Inner projections for two electrons on a sphere, with truncated Coulomb repulsion

Two electrons on the surface of a sphere in ℝ³ have H = −½(∇₁² + ∇₂²) + V, with V = 20/(1 + r) along the chord r, for unit radius. E is the lowest level of symmetry ³D°, whose states are functions of r times (x₁y₂ − x₂y₁)(z₁ + z₂) + (x₁z₂ − x₂z₁)(y₁ + y₂).

Bounds are rounded outwards (lower ones down, upper ones up). Gaps come from the printed numbers.

Write the state as f(r) times the free state with orbital momenta 1 and 2. On f, H = 4 + K + V, and means ⟨…⟩ have the weight r³(4 − r²)² on [0, 2]. Here Krᵏ = ¼k(k + 8) rᵏ − k(k + 2) rᵏ⁻², so Kr² = −8 + 5r² and Kr³ = −15r + (33/4)r³. Its levels are 0, 5, 12, 21, … ⟨Krᵏ⟩ = 0 and ⟨r⟩ = 128/105 give ⟨r²⟩ = 8/5, ⟨r³⟩ = 512/231, ⟨r⁴⟩ = 16/5, ⟨r⁵⟩ = 2048/429, ⟨r⁶⟩ = 256/35 and ⟨r⁷⟩ = 8192/715.

Schwarz's inequality gives V ≥ |g⟩⟨g|/⟨g²/V⟩ for any g. Choosing g = (K − ε)f makes this weaker repulsion solvable: it lifts as many of K's levels above ε as the quadratic form G = ⟨fg⟩ + ⟨g²/V⟩ has negative directions. Try f = 1, with Kf = 0 and 1/V = (1 + r)/20:
⟨(1 + r)f²⟩ = ⟨1 + r⟩ = 1 + 128/105 = 233/105.
So G = (233/2100)ε² − ε, negative from 0 to 9.013. K's next level is 5, so this proves only E − 4 ≥ 5.

At ε = 8.862, two levels must be lifted:
f = 1 − 0.425r² − 0.0884r³
g = −5.462 + 1.326r + 1.64135r² + 0.0541008r³
⟨fg⟩ ≈ −1.009
⟨g²/V⟩ ≈ 0.4426;
f = 1 + 0.824r² − 0.0555r³
g = −15.454 + 0.8325r − 3.182288r² + 0.033966r³
⟨fg⟩ ≈ ⟨−15.454 + 0.8325r − 15.916384r² + 1.577643r³ − 2.6684091r⁴ + 0.20460497r⁵ − 0.001885113r⁶⟩ ≈ −43.98453
⟨g²/V⟩ ≈ ⟨11.941306 + 10.65476r + 3.6660152r² + 4.6351442r³ + 0.19175898r⁴ + 0.49836656r⁵ − 0.010751275r⁶ + 0.000057684458r⁷⟩ ≈ 43.98396.
G ≈ [[−0.5664, 0.000156], [0.000156, −0.00057]] is negative definite, so E − 4 ≥ 8.862. Bazley's projection on 1, 2, 4, 8 and 16 of K's eigenfunctions gives 5.000, 8.86198, 8.86217, 8.8622908 and 8.86229948.

Building f from the first n of 1, r², r³, …, with Rayleigh–Ritz in the same, encloses E − 4. Gaps are relative to V's shift of this level, about 8.86.
n | lower | upper | gap | time
2 | 8.86198 | 8.86272 | 0.0084% | 9 ms
3 | 8.86211 | 8.86244 | 0.0037% | 10 ms
4 | 8.862271 | 8.862310 | 0.00044% | 10 ms
6 | 8.86229929 | 8.86229987 | 6.5×10⁻⁶% | 20 ms
8 | 8.8622997786 | 8.8622997862 | 8.6×10⁻⁸% | 50 ms
So 12.8622997786 ≤ E ≤ 12.8622997862.